Concavity in a coupling for hard-core bosons on a sawtooth ring of three triangles

The bonds ⟨ij⟩ are 1–2, 1–3, 1–5, 1–6, 2–3, 3–4, 3–5, 4–5, 5–6. N bosons, at most one to a site, have H = Σ [V nᵢnⱼ − t(bᵢ†bⱼ + bⱼ†bᵢ)]. Bound the lowest eigenvalue E(V) over the whole range given, and at its midpoint the ground-state mean O of dH/dV, which is Σ nᵢnⱼ.
  (a) N = 3; t = 2; −4 ≤ V ≤ 2
  (b) N = 3; t = 1; −5 ≤ V ≤ −3
  (c) N = 3; t = 1; −3 ≤ V ≤ 1
  (d) N = 3; t = 3 on 1–3, 1–5, 3–5 and 1 elsewhere; 1 ≤ V ≤ 3

Bounds are rounded outwards (lower ones down, upper ones up). Percentages come from the rounded numbers as printed.

(a) No off-diagonal element is positive, so by Perron–Frobenius some ground state is nonnegative and has every symmetry. Up to the site permutations (1 3 5)(2 4 6) and (1 3)(4 6), the amplitudes (with their weights) are ψ₁ on 111000 (3), ψ₂ on 110100 (6), ψ₃ on 110010 (6), ψ₄ on 110001 (3), ψ₅ on 101010 (1), ψ₆ on 010101 (1). The weight w counts the configurations that share an amplitude. H is symmetric for the squared norm Σ wψ², and ⟨H⟩ = Σ wψ(Hψ)/Σ wψ². On the amplitudes, H acts as
  (Hψ)₁ = 3Vψ₁ − 4ψ₂ − 4ψ₃
  (Hψ)₂ = −2ψ₁ + (−2 + V)ψ₂ − 4ψ₃ − 2ψ₄ − 2ψ₆
  (Hψ)₃ = −2ψ₁ − 4ψ₂ + (−2 + 2V)ψ₃ − 2ψ₄ − 2ψ₅
  (Hψ)₄ = −4ψ₂ − 4ψ₃ + 2Vψ₄
  (Hψ)₅ = −12ψ₃ + 3Vψ₅
  (Hψ)₆ = −12ψ₂

For any positive ψ, the lowest level is a weighted average of the entry-by-entry ratios Hψ/ψ, as the overlap of ψ with that nonnegative ground state shows. So the least ratio is a lower bound (Barta). Barta's bound at the two ends:
  at V = −4, ψ = (17, 11, 18, 11, 31, 7) gives Hψ = (−320, −208, −342, −204, −588, −132) and E ≥ −19
  at V = 2, ψ = (19, 38, 28, 22, 24, 57) gives Hψ = (−150, −308, −226, −176, −192, −456) and E ≥ −154/19 ≥ −8.11
A minimum of linear functions is concave, so in between E lies above the chord through these bounds: E ≥ −11.74 + 1.815V.

The trial state (8, 9, 10, 7, 12, 8) gives
  E ≤ [−1824 − 5616 − 6600 − 1596 − 1440 − 864 + (576 + 486 + 1200 + 294 + 432)V]/(192 + 486 + 600 + 147 + 144 + 64) = (−17940 + 2988V)/1633,
so −13.555 ≤ E(−1) ≤ −12.81. The midpoint's ground state is a trial state at both ends, so E(midpoint ± s) ≤ E(midpoint) ± sO. Thus (−8.11 + 12.81)/3 ≤ O ≤ (−12.81 + 19)/3, or 1.566 ≤ O ≤ 2.064. Numerically (uncertified) E(−1) ≈ −12.821 and O ≈ 1.835, so the range is 27% of |O|.

(b) Now
  (Hψ)₁ = 3Vψ₁ − 2ψ₂ − 2ψ₃
  (Hψ)₂ = −ψ₁ + (−1 + V)ψ₂ − 2ψ₃ − ψ₄ − ψ₆
  (Hψ)₃ = −ψ₁ − 2ψ₂ + (−1 + 2V)ψ₃ − ψ₄ − ψ₅
  (Hψ)₄ = −2ψ₂ − 2ψ₃ + 2Vψ₄
  (Hψ)₅ = −6ψ₃ + 3Vψ₅
  (Hψ)₆ = −6ψ₂

Barta's bound at the two ends:
  at V = −5, ψ = (27, 7, 18, 8, 57, 3) gives Hψ = (−455, −116, −304, −130, −963, −42) and E ≥ −321/19 ≥ −16.90
  at V = −3, ψ = (28, 13, 26, 14, 56, 7) gives Hψ = (−330, −153, −306, −162, −660, −78) and E ≥ −165/14 ≥ −11.79
The chord gives E ≥ −4.125 + 2.555V.

The trial state (6, 2, 5, 2, 13, 1) gives
  E ≤ [−252 − 252 − 900 − 84 − 390 − 12 + (324 + 24 + 300 + 24 + 507)V]/(108 + 24 + 150 + 12 + 169 + 1) = (−1890 + 1179V)/464,
so −14.345 ≤ E(−4) ≤ −14.23. The ends then give (−11.79 + 14.23) ≤ O ≤ (−14.23 + 16.9), or 2.440 ≤ O ≤ 2.670. Numerically E(−4) ≈ −14.243 and O ≈ 2.551, so the range is 9.0% of |O|.

(c) Now
  (Hψ)₁ = 3Vψ₁ − 2ψ₂ − 2ψ₃
  (Hψ)₂ = −ψ₁ + (−1 + V)ψ₂ − 2ψ₃ − ψ₄ − ψ₆
  (Hψ)₃ = −ψ₁ − 2ψ₂ + (−1 + 2V)ψ₃ − ψ₄ − ψ₅
  (Hψ)₄ = −2ψ₂ − 2ψ₃ + 2Vψ₄
  (Hψ)₅ = −6ψ₃ + 3Vψ₅
  (Hψ)₆ = −6ψ₂

Barta's bound at the two ends:
  at V = −3, ψ = (28, 13, 26, 14, 56, 7) gives Hψ = (−330, −153, −306, −162, −660, −78) and E ≥ −165/14 ≥ −11.79
  at V = 1, ψ = (19, 38, 28, 22, 24, 57) gives Hψ = (−75, −154, −113, −88, −96, −228) and E ≥ −77/19 ≥ −4.06
The chord gives E ≥ −5.9925 + 1.9325V.

The trial state (7, 7, 9, 6, 12, 6) gives
  E ≤ [−672 − 1848 − 2592 − 576 − 648 − 252 + (441 + 294 + 972 + 216 + 432)V]/(147 + 294 + 486 + 108 + 144 + 36) = (−6588 + 2355V)/1215,
so −7.925 ≤ E(−1) ≤ −7.36. The ends then give (−4.06 + 7.36)/2 ≤ O ≤ (−7.36 + 11.79)/2, or 1.650 ≤ O ≤ 2.215. Numerically E(−1) ≈ −7.363 and O ≈ 1.973, so the range is 29% of |O|.

(d) Now
  (Hψ)₁ = 3Vψ₁ − 2ψ₂ − 6ψ₃
  (Hψ)₂ = −ψ₁ + (−3 + V)ψ₂ − 2ψ₃ − 3ψ₄ − ψ₆
  (Hψ)₃ = −3ψ₁ − 2ψ₂ + (−3 + 2V)ψ₃ − ψ₄ − ψ₅
  (Hψ)₄ = −6ψ₂ − 2ψ₃ + 2Vψ₄
  (Hψ)₅ = −6ψ₃ + 3Vψ₅
  (Hψ)₆ = −6ψ₂

Barta's bound at the two ends:
  at V = 1, ψ = (17, 26, 21, 21, 12, 21) gives Hψ = (−127, −195, −157, −156, −90, −156) and E ≥ −15/2 = −7.5
  at V = 3, ψ = (18, 47, 25, 31, 11, 60) gives Hψ = (−82, −221, −115, −146, −51, −282) and E ≥ −146/31 ≥ −4.71
The chord gives E ≥ −8.895 + 1.395V.

The trial state (6, 12, 8, 9, 4, 12) gives
  E ≤ [−1296 − 6984 − 3792 − 2376 − 192 − 864 + (324 + 864 + 768 + 486 + 48)V]/(108 + 864 + 384 + 243 + 16 + 144) = (−15504 + 2490V)/1759,
so −6.105 ≤ E(2) ≤ −5.98. The ends then give (−4.71 + 5.98) ≤ O ≤ (−5.98 + 7.5), or 1.270 ≤ O ≤ 1.520. Numerically E(2) ≈ −5.984 and O ≈ 1.400, so the range is 18% of |O|.